Bounds on the magnetization curve of the mixed-spin (1, 1/2) Heisenberg antiferromagnet on a bond-depleted checkerboard lattice, J = (1, 1/2)

Spins 1 (A sites) and 1/2 (B sites) sit on an infinite checkerboard lattice with 1/2 of its bonds removed. Its 2D cell has four sites (A1, A2, B1, B2), and B1(−1,−1) is B1 shifted by (−1,−1) cells. Each cell's six bonds form two symmetry classes:
class 1, J₁ = 1: A1–B1, A1–B1(−1,−1), A2–B2, A2–B2(1,−1) (making chains)
class 2, J₂ = 1/2: A1–A2, A1–A2(0,1) (making chains)
H = Σ J Sᵢ·Sⱼ − h Σ Sᶻᵢ counts each bond once, with ħ = 1. Bound the ground-state energy per site e at every h ≥ 0, and the field h* at which all spins become polarized.

Decimal bounds and ranges are rounded outwards (lower ends down, upper ends up). Gaps come from the rounded bounds.

Let c₁, c₂ be the mean of ⟨S·S⟩ over each class, and m that of ⟨Sᶻ⟩, which by site letter is m = (1/2)m(A) + (1/2)m(B). Then e = c₁ + (1/4)c₂ − hm. A piece with total spin T has Tᶻ ≤ T, so any rising line under its levels, plotted against T, is an operator inequality in Tᶻ. Averaged over the piece's symmetry copies, it holds for these means in any state. S₁, S₂, … are a piece's spins as listed, and a sum of spins shares its letter with its quantum number.

The bond B1–A1 has levels −1, 1/2 at T = 1/2, 3/2, so c₁ ≥ max[−1, (3/2)m(A) + (3/2)m(B) − 7/4].
The bond A1–A2 has levels −2, −1, 1 at T = 0, 1, 2, so c₂ ≥ max[−2, 2m(A) − 2, 4m(A) − 3].
(a) On the three-arm star {A1, B1, B1(−1,−1), A2}, K = S₂+S₃+S₄ and T = S₁+K give S₁·K = (1/2)T(T+1) − (1/2)K(K+1) − 1. Its lowest level for each T is −2, −3, −1, 2 at T = 0, 1, 2, 3, and Tᶻ averages to 2m(A) + 2m(B). So
  2c₁ + c₂ ≥ max[−3, 4m(A) + 4m(B) − 5, 6m(A) + 6m(B) − 7].
(b) On the two-arm star {B1, A1, A1(1,1)}, K = S₂+S₃ and T = S₁+K give S₁·K = (1/2)T(T+1) − (1/2)K(K+1) − 3/8. Its lowest level for each T is −1, −3/2, 1 at T = 1/2, 3/2, 5/2, and Tᶻ averages to 2m(A) + m(B). So
  2c₁ ≥ max[−3/2, 5m(A) + (5/2)m(B) − 21/4].
(c) On the four-arm star {A1, B1, B1(−1,−1), A2, A2(0,1)}, K = S₂+S₃+S₄+S₅ and T = S₁+K give S₁·K = (1/2)T(T+1) − (1/2)K(K+1) − 1. Its lowest level for each T is −2, −3, −4, −1, 3 at T = 0, 1, 2, 3, 4, and Tᶻ averages to 3m(A) + 2m(B). So
  2c₁ + 2c₂ ≥ max[−4, 9m(A) + 6m(B) − 10, 12m(A) + 8m(B) − 13].

Minimizing e under these, with c₁ ≤ 1/2, c₂ ≤ 1, |m(A)| ≤ 1 and |m(B)| ≤ 1/2, gives a broken line:
h | optimal c₁, c₂ | optimal m(A), m(B) | e ≥
0 to 2 | −3/4, −5/4 | 1/16, 1/2 | −17/16 − (9/32)h
2 to 7/2 | −3/4, −5/6 | 13/24, 1/8 | −23/24 − (1/3)h
7/2 to 9/2 | −1/4, −1/2 | 5/8, 3/8 | −3/8 − (1/2)h
above 9/2 | 1/2, 1 | 1, 1/2 | 3/4 − (3/4)h
As e is concave in h, and its slope is at least −3/4, only the corners need proof, each by a positive combination of the inequalities:
  h = 0: e = (3/4)c₁ + (1/4)(c₁ + c₂) ≥ −9/16 − 1/2 = −17/16
  h = 2: e = (1/4)(2c₁ + c₂ − 4m(A) − 4m(B)) + (1/2)c₁ ≥ −5/4 − 3/8 = −13/8
  h = 7/2: e = (1/4)(2c₁ − 3m(A) − 3m(B)) + (1/4)(2c₁ + c₂ − 4m(A) − 4m(B)) ≥ −7/8 − 5/4 = −17/8
  h = 9/2: e = (1/4)(2c₁ − 3m(A) − 3m(B)) + (1/4)(2c₁ + c₂ − 6m(A) − 6m(B)) ≥ −7/8 − 7/4 = −21/8

Trial states give upper bounds. In the cone state the spins have azimuth 0° at A1, 180° at A2, 180° at B1, 0° at B2 in every cell, and one polar angle θ. So e ≤ −(3/4) sin²θ + (3/4) cos²θ − (3/4)h cos θ, which is least at cos θ = (1/4)h, up to 1.
State 1 has A1 and B2 down and the rest up: c₁ = −1/2, c₂ = −1 and m = 0, so e ≤ −3/4.
State 2 has all spins up: c₁ = 1/2, c₂ = 1 and m = 3/4, so e ≤ 3/4 − (3/4)h.

The pieces are added one at a time below. Gaps are relative to 0.750, the size of the trial energy at h = 0. The last column is what the inequalities allow once e is at most the trial energy, before that is rounded.
h | e ≥ from bonds | with (a) | with (b) | with (c) | e ≤ | gap | m over its saturated value
0 | −1.500 | −1.250 | −1.125 | −1.063 | −0.750 (state 1) | 42% | ≤ 0.53
1 | −1.750 | −1.500 | −1.375 | −1.344 | −0.843 (cone) | 67% | ≤ 0.68
2 | −2.000 | −1.750 | −1.625 | −1.625 | −1.125 (cone) | 67% | 0.04 to 0.80
3 | −2.250 | −2.000 | −1.959 | −1.959 | −1.593 (cone) | 49% | 0.23 to 0.92
4 | −2.500 | −2.375 | −2.375 | −2.375 | −2.250 (state 2) | 17% | 0.41 to 1.00

Above h = 9/2 the lower bound equals the polarized state's energy, so h* ≤ 9/2. The cone is lower than that state up to h = 4. So 4.000 ≤ h* ≤ 4.500.